Rydberg blockade on a king's graph with vacancies (7 atoms), at detuning Δ = −1

7 atoms sit on a square grid of spacing 1 (dots are empty):
  1  .  2  .
  .  3  .  4
  5  .  6  7
A radius of 1.6 blockades 8 pairs: 1–3, 2–3, 2–4, 3–5, 3–6, 4–6, 4–7, 6–7. No such pair may be doubly excited. In units of half the Rabi frequency, H = −Σ σˣᵢ − Δk on the allowed configurations, where k counts excited atoms and Δ = −1. Bound the lowest energy E₀.

Bounds, including those on Hψ/ψ, ⟨k⟩ and the cliques' levels, are rounded outwards (lower ones down, upper ones up). Widths come from the printed bounds.

Keeping the blockade only inside the cliques {1,3}, {2}, {4,6,7}, {5} enlarges the space, which can only lower the energy. Each clique is then a superatom whose drive grows as √size, with lowest level −(−1 + √(1 + 4×3))/2 > −1.303, −(−1 + √(1 + 4×2))/2 = −1 and −(−1 + √(1 + 4×1))/2 > −0.619, so E₀ ≥ −1.303 − 1 − 2×0.619 = −3.541.

Off-diagonal elements are ≤ 0, so E₀ ≥ min Hψ/ψ for any ψ > 0 (Barta). The N(k) configurations with k excitations leave at most F(k) atoms free to be excited. Take ψ = 0.55ᵏ. Then Hψ/ψ (last column) is lowest for an excited set that leaves the most free:
k | N | such a set | its free atoms | F | −k/0.55 + k − 0.55F ≥
0 | 1 | {} | {1…7} | 7 | −3.85
1 | 7 | {1} | {2,4,5,6,7} | 5 | −3.57
2 | 13 | {1,5} | {2,4,6,7} | 4 | −3.84
3 | 8 | {1,2,5} | {6,7} | 2 | −3.56
4 | 2 | {1,2,5,6} | {} | 0 | −3.28
So this ψ gives E₀ ≥ −3.85. From above, ψ = 0.45ᵏ weights the rows by N×0.2025ᵏ ≈ 1, 1.42, 0.533, 0.0664, 0.00336. The unrounded weights give ⟨k⟩ ≥ 0.892, so E₀ ≤ −(−1 + 2/0.45)⟨k⟩ ≤ −3.07.

Now let ψ be any function of k. Barta gives E₀ ≥ −3.7 if every ratio r(k) = ψ(k+1)/ψ(k) has F(k)r(k) ≤ 3.7 + k − k/r(k−1). Rounding each down:
  r(0) = 3.7/7 → 0.528
  r(1) = (3.7 + 1 − 1/0.528)/5 → 0.561
  r(2) = (3.7 + 2 − 2/0.561)/4 → 0.533
  r(3) = (3.7 + 3 − 3/0.533)/2 → 0.535
and finally 3.7 + 4 − 4/0.535 ≈ 0.22 ≥ 0. This is a tridiagonal eigenproblem with squared off-diagonals (k+1)F(k) = 7, 10, 12, 8. Rayleigh's upper bound replaces F(k) by its mean (k+1)N(k+1)/N(k), giving 7, 2²×13/7 ≈ 7.43, 3²×8/13 ≈ 5.54, 4²×2/8 ≈ 4.00.

Or each excited atom brings its own factor:
atoms | neighbours | factor | true occupation ≈
1, 5 | 1: {3} | 0.59 | 0.24
2 | 2: {3,4} | 0.59 | 0.19
7 | 7: {4,6} | 0.44 | 0.14
4 | 4: {2,6,7} | 0.37 | 0.07
6 | 6: {3,4,7} | 0.44 | 0.12
3 | 3: {1,2,5,6} | 0.37 | 0.04
Of the 31 configurations, none is worse than the first of these three:
  {7} excited, {1,2,3,5} free: 1 − 1/0.44 − 3×0.59 − 0.37 ≥ −3.413
  {3,4} excited, none free: 2 − 2/0.37 ≥ −3.406
  none excited, all free: −3×0.59 − 2×0.37 − 2×0.44 ≥ −3.390
So E₀ ≥ −3.413, against −3.85 with one factor.

Barta's and Rayleigh's bounds, each optimized separately, with parameters counted after symmetry and widths relative to the 3.1575 that driving provably gains:
  ψ(k), from the two tridiagonal eigenvalues (4 parameters): [−3.6943, −3.0867], 19%
  a factor per excited atom (6 parameters): [−3.3843, −3.1545], 7.3%
  × a function of k (9 parameters): [−3.2454, −3.1560], 2.8%
  × a factor per free atom (13 parameters): [−3.1660, −3.1575], 0.27%
  × pair factors at distance 2 in the blockade graph (17 parameters): [−3.1599, −3.1575], 0.076%
  eigenvector (all 31 configurations): [−3.1576, −3.1575]

Elsewhere ψ(k) gives [−1.59, −1.49] at Δ = −4, [−5.44, −4.34] at Δ = 0, [−10.89, −9.64] at Δ = 2 and [−80.40, −80.19] at Δ = 20. For large Δ the ends approach −4Δ − 8/Δ and −4Δ − 4.00/Δ.